8 repelling beads joined by 9 springs

Classical beads a to h move in three dimensions. Each of the springs ab, bc, bf, cd, cg, de, ef, fg, gh has the energy r²/2, and each of the 28 pairs of beads adds 1/r³, r being their distance. Springs can cross. Enclose the lowest energy E₀.

Bounds are rounded outwards (lower ones down, upper ones up), the best c down, and energies in other dimensions up. Gaps come from the printed bounds.

For any w > 0, 1/r³ ≥ m(w) − wr²/2 with m = (5/2)(w/3)^(3/5), and equality at w = 3/r⁵. Giving each pair a weight w leaves Σ m(w) plus a quadratic form in the positions, with the matrix Ω = L − L(w), where L is the springs' graph Laplacian and L(w) that of the weights. So Ω ⪰ 0 proves E₀ ≥ Σ m(w).

Equal weights. The degrees are 1, 3, 3, 2, 2, 3, 3, 1, and det(λ − L) = λ(λ − 2)²(λ − 4)(λ² − 4λ + 2)(λ² − 6λ + 4). Its lowest nonzero root, 0.5858, must cover the eigenvalue 8w of L(w), so w = 0.07322 (rounded down) and E₀ ≥ 7.54.

Paths. There are 9, 12, 6, 1 pairs at graph distances D = 1, 2, 3, 4. Try w = c/D⁵. By Cauchy–Schwarz a pair's r² is at most D times the sum of r² along a shortest path, so it loads each spring there by c/D⁴, shared equally among such paths. The loads, divided by c, are
bc bf cg fg: 1 + 3/16 + 2/81 + (1/2)/256 = 1.2141
cd ef: 1 + 3/16 + 2/81 = 1.2122
ab gh: 1 + 2/16 + 3/81 + 1/256 = 1.1659
de: 1 + 2/16 = 1.125
Loads up to 1 keep Ω ⪰ 0, so c ≈ 0.824. The unrounded c gives m ≈ 1.1511, 0.1439, 0.0426, 0.0180 and E₀ ≥ 12.36. Testing Ω directly allows c = 0.8654, for 12.73.

Free weights. E is convex in the Gram matrix of the beads, so its minimum in 7 dimensions is easy to find, and its unrounded distances give the best w, here rounded down.
pairs | D | r | w | m
ab gh | 1 | 1.296 | 0.819 | 1.14720
bc bf cg fg | 1 | 1.348 | 0.673 | 1.01971
cd ef | 1 | 1.338 | 0.7 | 1.04406
de | 1 | 1.309 | 0.781 | 1.11496
ac af ch fh | 2 | 2.501 | 0.0306 | 0.15962
bd be dg eg | 2 | 2.169 | 0.0624 | 0.24478
bg | 2 | 1.854 | 0.137 | 0.39237
ce df | 2 | 1.989 | 0.0963 | 0.31757
cf | 2 | 1.656 | 0.241 | 0.55065
ad ae dh eh | 3 | 3.299 | 0.00767 | 0.06959
ag bh | 3 | 3.043 | 0.0114 | 0.08827
ah | 4 | 4.090 | 0.00262 | 0.03653
Ω has the diagonal 0.09, 0.562, 0.556, 0.283, 0.283, 0.556, 0.562, 0.09, and exact elimination finds only the positive pivots 0.09, 0.200, 0.191, 0.04, 0.003, 0.003, 0.003. So E₀ ≥ 13.2635. Weights of 14 digits (<0.01 s) give 13.269345, and with the best of 150 descents in 3D,
13.269345 ≤ E₀ ≤ 13.269346.

Relative to the upper bound, the gap is 43% with equal weights, 6.9% with paths, 4.1% with the best c and under 0.0001% with free weights. The relaxed optimum spans 3 dimensions (numerically), with Σx² = 10.1, 6.77, 2.23 along its principal axes. The best energies found in 1D (27.3742) and in 2D (14.4760) obey the same bound.